Ground-state phase diagram of the Ising model on the rock-salt lattice

The infinite rock-salt lattice consists of the integer points (x, y, z), of type A where x + y + z is even and B where it is odd, with metric R² = x² + y² + z². Each site has a spin σ = ±1, and H = Σ J σᵢσⱼ, counting each pair once, with couplings labelled by symmetry class.

class | R² | example | pairs per site
1 | 1 | (0,0,0) to (1,0,0), A–B | 3
2 | 2 | (0,0,0) to (1,1,0), A–A | 3
3 | 3 | (0,0,0) to (1,1,1), A–B | 4

Bound the ground-state energy per site, E₀, for all real J₁, J₂ and J₃.

With spatial averages C = ⟨σᵢσⱼ⟩, the energy per site is E = 3J₁C₁ + 3J₂C₂ + 4J₃C₃. An inequality that holds in every state of a small cluster can be averaged over all the cluster's symmetry images. That makes it a linear constraint on these moments in any configuration, periodic or not. Below, a, b, c, … are the values on a cluster's sites, in order, and brackets give the classes of their pairs.

On the right triangle a (0,0,0), b (1,0,0), c (1,1,0) [ab, bc in class 1; ac in 2], ⟨(a−b+c)²⟩ = 3 − 4C₁ + 2C₂ ≥ 1, as the sum is odd, so L₁ = 1 − 2C₁ + C₂ ≥ 0.
On the right triangle a (0,0,0), b (1,1,0), c (0,0,1) [ac in 1; ab in 2; bc in 3], (b+c−a)² ≥ 1 gives L₂ = 1 − C₁ − C₂ + C₃ ≥ 0.
On the sites of L₂, (a+b−c)² ≥ 1 gives L₃ = 1 − C₁ + C₂ − C₃ ≥ 0.
On the sites of L₂, (a−b+c)² ≥ 1 gives L₄ = 1 + C₁ − C₂ − C₃ ≥ 0.
On the sites of L₂, (a+b+c)² ≥ 1 gives L₅ = 1 + C₁ + C₂ + C₃ ≥ 0.
On the sites of L₁, (a+b+c)² ≥ 1 gives L₆ = 1 + 2C₁ + C₂ ≥ 0.
On a (0,0,0), b (1,0,0), c (1,1,0), d (1,0,1), e (0,1,1) [ab, bc, bd in 1; ac, ad, ae, cd, ce, de in 2; be in 3], ⟨(a−b+c+d+e)²⟩ = 5 − 6C₁ + 12C₂ − 2C₃ ≥ 1, so L₇ = 2 − 3C₁ + 6C₂ − C₃ ≥ 0.
On the sites of L₇, ⟨(a+b+c+d+e)²⟩ = 5 + 6C₁ + 12C₂ + 2C₃ ≥ 1, so L₈ = 2 + 3C₁ + 6C₂ + C₃ ≥ 0.

These enclose a polytope with 6 vertices. As E is linear, its least value at a vertex bounds E₀ from below.

vertex | k with Lₖ = 0 | C₁ | C₂ | C₃ | E
I | 1, 2, 3, 4 | 1 | 1 | 1 | 3J₁ + 3J₂ + 4J₃
II | 2, 4, 5, 6 | −1 | 1 | −1 | 3J₂ − 3J₁ − 4J₃
III | 1, 2, 5, 7, 8 | 1/3 | −1/3 | −1 | J₁ − J₂ − 4J₃
IV | 3, 4, 6, 7, 8 | −1/3 | −1/3 | 1 | 4J₃ − J₁ − J₂
V | 1, 3, 7 | 1/2 | 0 | 1/2 | (3J₁ + 4J₃)/2
VI | 5, 6, 8 | −1/2 | 0 | −1/2 | (−3J₁ − 4J₃)/2

Periodic structures realize these:
I: σ = +1 everywhere.
II: σ = −1 on type A and σ = +1 on type B.
III: σ = −1 only where y ≡ 0 mod 2 (4-site cell).
IV: σ = −1 only where x + z ≡ 0 mod 2 (4-site cell).
V: σ = +1 only at (0,0,0), with periods (2,0,0), (0,2,0), (0,0,2) (8-site cell).
VI: σ = +1 only at (0,0,0), (1,1,0), (1,0,1), with periods (2,0,0), (0,2,0), (0,0,2) (8-site cell).

As all 6 are realized, the bound is always exact. A realized vertex is a ground state wherever no adjacent vertex (in brackets) is lower:
I: 3J₁ + 4J₃ ≤ 0 (II), J₁ + 2J₂ + 4J₃ ≤ 0 (III), J₁ + J₂ ≤ 0 (IV), 3J₁ + 6J₂ + 4J₃ ≤ 0 (V).
II: 3J₁ + 4J₃ ≥ 0 (I), J₁ ≥ J₂ (III), J₁ + 4J₃ ≥ 2J₂ (IV), 3J₁ + 4J₃ ≥ 6J₂ (VI).
III: J₁ + 2J₂ + 4J₃ ≥ 0 (I), J₂ ≥ J₁ (II), 4J₃ ≥ J₁ (IV), J₁ + 2J₂ + 12J₃ ≥ 0 (V), 2J₂ + 4J₃ ≥ 5J₁ (VI).
IV: J₁ + J₂ ≥ 0 (I), 2J₂ ≥ J₁ + 4J₃ (II), J₁ ≥ 4J₃ (III), 5J₁ + 2J₂ ≥ 4J₃ (V), 2J₂ ≥ J₁ + 12J₃ (VI).
V: 3J₁ + 6J₂ + 4J₃ ≥ 0 (I), J₁ + 2J₂ + 12J₃ ≤ 0 (III), 4J₃ ≥ 5J₁ + 2J₂ (IV).
VI: 6J₂ ≥ 3J₁ + 4J₃ (II), 5J₁ ≥ 2J₂ + 4J₃ (III), J₁ + 12J₃ ≥ 2J₂ (IV).

The last table starts from the box in which each moment has its own range, and admits the Lₖ by cluster size. It counts the region's vertices and those that a structure realizes. The searches whose results were kept took 0.01 s, with candidate clusters and inequalities already listed.

inequalities | vertices | realized | relative volume
none | 8 | 2 | 5.40
up to 3 sites | 5 | 4 | 1.20
up to 5 sites | 6 | 6 | 1.00